Certifying the spin gap of a C₁₂H₁₂ dication with one pentagon in the Hubbard model

The neutral parent is C₁₂H₁₂, with the SMILES [CH2]C(C=C)=CC([CH2])=C1C=CC=C1. Its 12 carbons, numbered in that order, have one π orbital each, and the 12 bonds are 1–2–3–4, 5–6–7, 8–9–10–11–12, 2–5, 6–8 and 8–12. The Hamiltonian is H = −t Σ hᵢⱼ + U Σ nᵢ↑nᵢ↓, where hᵢⱼ = Σσ (c†ᵢσ cⱼσ + h.c.) hops along a bond. Here t = 1 and U = 3, so energies are in units of t.

For 10 π electrons in this finite lattice model, E(S) is the lowest energy with total spin S. Which spin lies lowest, and by how much?

Bounds are rounded outwards (lower ones down, upper ones up). Gaps and ratios come from the rounded numbers.

The Hückel levels are −2.256, −1.899, −1.399, −0.738, −0.618, −0.460, 0, 0.682, 1.120, 1.618, 1.783 and 2.167, so 10 free electrons close a shell below a gap of 0.158. Atom by atom, the frontier orbitals are (0, 0, 0, 0, 0, 0, 0, 0, 0.60, 0.37, −0.37, −0.60) at −0.618 and (0.28, 0.13, −0.08, −0.16, −0.15, −0.20, −0.43, 0.49, 0.21, −0.39, −0.39, 0.21) at −0.460. The table has the first four of the six possible spins.

S | multiplets | free electrons | E(S) ≤ (Lanczos vector)
0 | 169,884 | −13.82 | −9.222
1 | 283,140 | −13.66 | −9.372
2 | 141,570 | −12.92 | −9.103
3 | 30,030 | −10.84 | −7.969

The trial states suggest Δ = E(0) − E(1) ≈ 0.150, but a positive lower bound on Δ needs a lower bound on E(0) above −9.372. We minimize ⟨H⟩ over moments for which ⟨A†B⟩ is a positive semidefinite matrix, and verify the dual solution in interval arithmetic. The sector enters as ⟨A†Z⟩ = 0 for Z = Σnᵢ − 10 and the total Sᶻ − S and S⁺, which annihilate a multiplet's top state. Moments are averaged over the symmetry (9↔12, 10↔11). Rung 0 draws A and B from 1, cᵢσ, nᵢ, nᵢ↑nᵢ↓, cᵢ↑cᵢ↓ and the spins Sᵢ, and each later rung adds a family, all together with adjoints, spin-rotated images and i ↔ j.

rung | added | moments | seconds | E(0) ≥ | E(1) ≥ | Δ ≥ | Δ ≤
0 | – | 354 and 648 | 0.7 | −13.790 | −13.662 | −4.418 | 4.440
1 | nᵢ↓cᵢ↑ on the 12 atoms | 496 and 932 | 1.1 | −10.627 | −10.462 | −1.255 | 1.240
2 | Sᶻᵢcⱼ↑ + S⁻ᵢcⱼ↓ on the 12 bonds | 985 and 1944 | 6.5 | −9.873 | −9.799 | −0.501 | 0.577
3 | Sᶻᵢcₖ↑ + S⁻ᵢcₖ↓ on the 15 pairs i, k two bonds apart | 1959 and 4086 | 35 | −9.728 | −9.667 | −0.356 | 0.445

No rung proves Δ > 0: the last leaves 0.506 between the bounds on E(0), which is 3.4 times the expected gap. The differences of each rung's two lower bounds, −0.165, −0.074 and −0.061 from rung 1 on, are only estimates, and rungs 1, 2 and 3 have the sign opposite to the trial states'.

Fixing Sᶻ = 0 alone could never prove this order, since the triplet has such a component too. At rung 2 the bound with no condition on the spin is −9.874, against −9.873 for S = 0.

Some uncertified moments at rung 3, beside the symmetry-averaged trial states', are:

moment | S = 0, optimum | S = 0, trial | S = 1, optimum | S = 1, trial
⟨Sᶻ₁⟩ | 0.000 | 0.000 | 0.109 | −0.034
⟨Sᶻ₂⟩ | 0.000 | 0.000 | 0.001 | 0.002
⟨Sᶻ₃⟩ | 0.000 | 0.000 | 0.006 | −0.001
⟨Sᶻ₄⟩ | 0.000 | 0.000 | 0.043 | 0.002
⟨Sᶻ₅⟩ | 0.000 | 0.000 | 0.037 | 0.016
⟨Sᶻ₆⟩ | 0.000 | 0.000 | −0.009 | −0.030
⟨Sᶻ₇⟩ | 0.000 | 0.000 | 0.149 | 0.141
⟨Sᶻ₈⟩ | 0.000 | 0.000 | 0.091 | 0.144
⟨h₁₂⟩ | 1.146 | 1.183 | 1.117 | 1.196
⟨h₂₃⟩ | 0.844 | 0.741 | 0.860 | 0.736
⟨h₂₅⟩ | 0.985 | 1.038 | 0.983 | 1.026
⟨h₃₄⟩ | 1.435 | 1.504 | 1.415 | 1.504
⟨h₅₆⟩ | 0.962 | 0.882 | 0.965 | 0.954
⟨h₆₇⟩ | 1.160 | 1.227 | 1.135 | 1.203
⟨h₆₈⟩ | 0.841 | 0.901 | 0.847 | 0.808
⟨h₈₉⟩ | 0.902 | 0.823 | 0.898 | 0.899
electrons per orbital at −0.738 | 1.589 | 1.656 | 1.544 | 1.683
electrons per orbital at −0.618 | 1.121 | 1.416 | 1.070 | 0.993
electrons per orbital at −0.460 | 0.997 | 0.594 | 0.969 | 1.012
electrons per orbital at 0.000 | 0.250 | 0.169 | 0.396 | 0.206

For other values of U the first rungs give these lower bounds on Δ.

U | E(1) ≤ | E(0) ≤ | difference | rung 1 | rung 2
1 | −11.863 | −11.840 | 0.023 | −0.422 | −0.176
2 | −10.454 | −10.338 | 0.116 | −0.849 | −0.340
4 | −8.547 | −8.388 | 0.159 | −1.571 | −0.633
8 | −6.720 | −6.583 | 0.137 | −2.251 | −0.904
16 | −5.501 | −5.418 | 0.083 | −2.647 | −1.050